Intermediate Hamiltonians for the attractive Hellmann potential

In the continuum in three dimensions, H = −½∇² + V(r) in atomic units, with V(r) = −(1 + 4e^(−r))/r. Bound the lowest level E with ℓ = 0 and with ℓ = 1, by splitting off a solvable Coulomb Hamiltonian H₀ and projecting the rest on N functions. Errors, in brackets, are relative to the binding energy.

Bounds are rounded outwards (lower ones down, upper ones up), and the Sturmians' κ and Z in the safe direction. Errors come from the printed numbers.

Write H = H₀ + W with W > 0. By Cauchy–Schwarz, W ≥ Σ|i⟩(B⁻¹)ᵢⱼ⟨j| for any N functions, where Bᵢⱼ = ⟨i|1/W|j⟩. Bazley takes H₀'s lowest eigenstates, so the levels are bounded below by those of an N×N matrix, but capped at the first level of H₀ that is left out. Ritz's upper bound uses ⟨i|W|j⟩ in place of B⁻¹. Integrals and eigenvalues are enclosed in interval arithmetic, and errors are measured from the middle of a validated node count's interval. The tables give that matrix's lowest eigenvalue, the cap, and the resulting bounds.

For ℓ = 0, −9.03465064 < E < −9.03465063, and the next level is between −0.82852 and −0.82851. The base potential −5/r leaves W = 4/r − 4e^(−r)/r. H₀'s levels begin −12.5, −25/8 and −25/18, and its first two reduced radial functions are r e^(−5r) and (1 − 5r/2)r e^(−5r/2). In the first, ⟨1/W⟩ ≈ 0.289988, whose inverse 3.44842 replaces ⟨W⟩ = 420/121 ≈ 3.47107. For N = 2, with normalized functions, B ≈ [[0.289988, −0.0164080], [−0.0164080, 0.433536]] and B⁻¹ ≈ [[3.45582, 0.130792], [0.130792, 2.31156]].
N | matrix's lowest | cap | lower | Ritz | lower, next level
1 | −9.0516 | −25/8 | −9.052 (0.19%) | −9.0289 (0.064%) | −3.13 (278%)
2 | −9.0463 | −25/18 | −9.047 (0.14%) | −9.0320 (0.029%) | −1.389 (68%)
3 | −9.0452 | −25/32 | −9.046 (0.13%) | −9.0325 (0.024%) | −0.8350 (0.78%)
4 | −9.0448 | −0.5 | −9.045 (0.11%) | −9.0326 (0.023%) | −0.8349 (0.77%)
6 | −9.04443 | −25/98 | −9.0445 (0.11%) | −9.0328 (0.020%) | −0.8347 (0.75%)

Bound Coulomb states are not complete, but the Sturmians Sₙ, which are r e^(−κr) times Laguerre polynomials orthonormal in the weight 1/r, are. With a base −Z/r, they make H₀ + ½κ² diagonal, with entries κ(n + 1) − Z for n = 0, 1, …. Projecting W on Sₙ/r then proves E ≥ −½κ² if that diagonal plus B⁻¹ is positive, and no omitted entry is negative. Any Z ≥ 5 keeps W positive, and Z is taken about as large as the omitted entries allow. The Ritz column uses its own κ, at which −½κ² is its result. For N = 1, κ = 4.2528 and Z = 8.5 give the entries −4.2472 and 0.0056, and B⁻¹ ≈ 4.247245 lifts the first to 0.000045. For N = 2, κ = 4.250849 and Z = 12.7 give the entries −8.449151, −4.198302 and 0.052547. Then B ≈ [[0.1180422268, 0.006301466690], [0.006301466690, 0.1112693594]], and the sum [[0.04808273, −0.4812199], [−0.4812199, 4.816151]] has determinant 1.1×10⁻⁶.
N | κ | Z | lower | Sturmian Ritz | time
1 | 4.2528 | 8.5 | −9.0432 (0.095%) | −8.79 (2.7%) | 50 ms
2 | 4.250849 | 12.7 | −9.03486 (0.0023%) | −9.0257 (0.099%) | 0.1 s
3 | 4.2508012 | 17 | −9.0346555 (0.000054%) | −9.03431 (0.0038%) | 0.2 s
From below, one Sturmian beats the best result with six bound states.

For ℓ = 1, −0.653032 < E < −0.653031, and the next level is between −0.1050 and −0.1049. With the base −5/r, H₀'s levels begin −25/8, −25/18 and −25/32, and its first two reduced radial functions are r²e^(−5r/2) and (1 − 5r/6)r²e^(−5r/3). In the first, ⟨1/W⟩ ≈ 0.399138, whose inverse 2.50540 replaces ⟨W⟩ = 3355/1296 ≈ 2.58873. For N = 2, with normalized functions, B ≈ [[0.399138, −0.0635284], [−0.0635284, 0.692103]] and B⁻¹ ≈ [[2.54255, 0.233381], [0.233381, 1.46629]].
N | matrix's lowest | cap | lower | Ritz | lower, next level
1 | −0.6196 | −25/18 | −1.389 (113%) | −0.536 (18%) | −1.39 (1220%)
2 | −0.65665 | −25/32 | −0.782 (20%) | −0.6464 (1.0%) | −0.782 (645%)
3 | −0.65673 | −0.5 | −0.6568 (0.58%) | −0.6480 (0.77%) | −0.500 (376%)
4 | −0.65668 | −25/72 | −0.6567 (0.56%) | −0.6488 (0.65%) | −0.348 (232%)
6 | −0.65660 | −25/128 | −0.6566 (0.55%) | −0.6494 (0.56%) | −0.196 (87%)
The cap sets the lower bound on E at N = 1 and 2.

With Sturmians, the entries are κ(n + 2) − Z. For N = 1, κ = 1.67 and Z = 5 give the entries −1.66 and 0.01, and B⁻¹ ≈ 2.34040 lifts the first to 0.68. For N = 2, κ = 1.25 and Z = 5 give the entries −2.5, −1.25 and 0. Then B ≈ [[0.364430, 0.0905220], [0.0905220, 0.375745]], and the sum [[0.418668, −0.703146], [−0.703146, 1.58078]] has determinant 0.17.
N | κ | Z | lower | Sturmian Ritz | time
1 | 1.67 | 5 | −1.395 (114%) | −0.296 (55%) | 70 ms
2 | 1.25 | 5 | −0.782 (20%) | −0.500 (23%) | 0.2 s
3 | 1.154 | 5.76 | −0.666 (2.0%) | −0.600 (8.1%) | 0.3 s
4 | 1.1457 | 6.8 | −0.6564 (0.52%) | −0.635 (2.8%) | 0.4 s
6 | 1.14304 | 9.1 | −0.65328 (0.038%) | −0.6508 (0.34%) | 0.6 s
From below, four Sturmians beat the best result with six bound states.